Stark shift of (Z)-1-bromo-1,3-butadiene at 80 kV/cm

Treat (Z)-1-bromo-1,3-butadiene (SMILES C=C/C=C\Br), with the dihedral C–C–C–C near 180°, as a rigid rotor with principal axes a, b and c, ignoring nuclear spin and any torsion or inversion (whose tunnelling can average away a component of a real dipole). Its calculated dipole (B3LYP/def2-SVPD) is 1.29 D along the a axis and 0.73 D along the b axis. With no angular momentum about the field, a state is a function of the field's direction n = (x, y, z) in the frame (a, b, c). In GHz, with its rounded rotational constants, a coupling of 0.5034 per D·kV/cm and L = −i n×∇ on the unit sphere,

H = 11.1 L_x² + 1.33 L_y² + 1.19 L_z² − 52x − 29.4y.

Bound its lowest eigenvalue E, and how well 80 kV/cm orients the dipole. All claims are about this model, not about experiment.

Bounds, including derived ones and any figure marked "at least", are rounded outwards (lower ones down, upper ones up), and the field term's minimum is rounded down. Gaps and percentages come from the printed bounds.

The field term alone gives E ≥ −59.7358. To use the kinetic energy, take Barta's bound E ≥ min Hψ/ψ with ψ = exp(k·n). The linear part of this local energy is (2.52k_x − 52)x + (12.29k_y − 29.4)y, when k_z = 0, and the rest is −11.1(n×k)_x² − 1.33(n×k)_y² − 1.19(n×k)_z². Cancelling the linear part, with k ≈ (20.6, 2.39, 0), proves E ≥ −630, worse than before. The better choice k = (3.3, 1.05, 0) has

Hψ/ψ ≈ −43.684x − 16.496y − 1.312x² + 8.247xy − 12.959y² − 26.721z².

Add 26.73(x² + y² + z² − 1), which is zero, and complete the squares:

25.42(x + 0.1622y − 0.8593)² + 13.1(y − 0.3591)² + 0.00855z² − 47.188.

Done in exact fractions, this gives E ≥ −47.19.

From above, k = (3.9, 1.3, 0) has |⟨n⟩| = coth 2|k| − 1/(2|k|) = 0.8783741, with |k| = 4.110961, and energy (0.8783741/4.110961)(1.26·3.9² + 6.145·1.3² − 52·3.9 − 29.4·1.3). Hence E ≤ −45.184.

For a convergent ladder, keep the spherical harmonics up to J, and within the rest replace the field term by its minimum, about −59.7358. That lowers H and leaves only shell J + 1 coupled; higher shells lie above 1.19(J + 2)(J + 3) − 59.7358. At J = 0 the coupled levels solve E = −52²/[3(−57.22 − E)] − 29.4²/[3(−47.45 − E)], the rest of shell 1 lies at −47.31, and the bound is the least of all these.

J | lower | Ritz (upper) | gap/|E| | time
0 | −73 | 0 | 161% | 6 ms
1 | −68 | −32 | 80% | 7 ms
2 | −60 | −41 | 42% | 5 ms
3 | −51.0 | −44.4 | 15% | 5 ms
4 | −45.57 | −45.14 | 0.95% | 7 ms
5 | −45.277 | −45.248 | 0.064% | 7 ms
6 | −45.2616 | −45.2600 | 0.0035% | 10 ms
7 | −45.260823 | −45.260757 | 0.00015% | 20 ms
8 | −45.260797 | −45.260794 | 6.6×10⁻⁶% | 20 ms

So the exponentials miss E by 4.3% from below and 0.17% from above, and the ladder passes them at J = 4 and J = 5. Second-order perturbation theory, −(52²/2.52 + 29.4²/12.29)/3 = −381, is too low by at least 330. Harmonic libration about the field, with quanta 11.92 and 21.02, gives half their sum less 59.7358, or −43.27, too high by at least 1.9. Taken alone, the dipole along a gives [−41.194, −41.193] and the dipole along b gives [−14.314, −14.313]; their sum is too low by at least 10.

E is concave in the field, and its slope against the relative field is −√(52² + 29.4²)⟨cos⟩, for the angle between dipole and field. At 79.2 and 80.8 kV/cm it is at least −44.7457 and −45.7763, against at most −45.26079 midway. So (−44.7457 + 45.26079)/0.01 ≤ √(52² + 29.4²)⟨cos⟩ ≤ (−45.26079 + 45.7763)/0.01, and for (Z)-1-bromo-1,3-butadiene ⟨cos⟩ lies in [0.86228, 0.86299]. The last Ritz state has ⟨n⟩ = (0.833, 0.279, 0), uncertified, for a dipole along (0.871, 0.492, 0). The next eigenvalue of this H, 2.52 above E without a field, lies in [−30.36256, −30.36239] by the last row's matrices, which is 14.8982 to 14.8985 above it.

Gaps and ratios use the printed bounds unless stated. Intermediate decimals and uncertified values are each rounded from full precision. The comparisons with E use the table's best bounds, which are tighter than the worked exponentials'.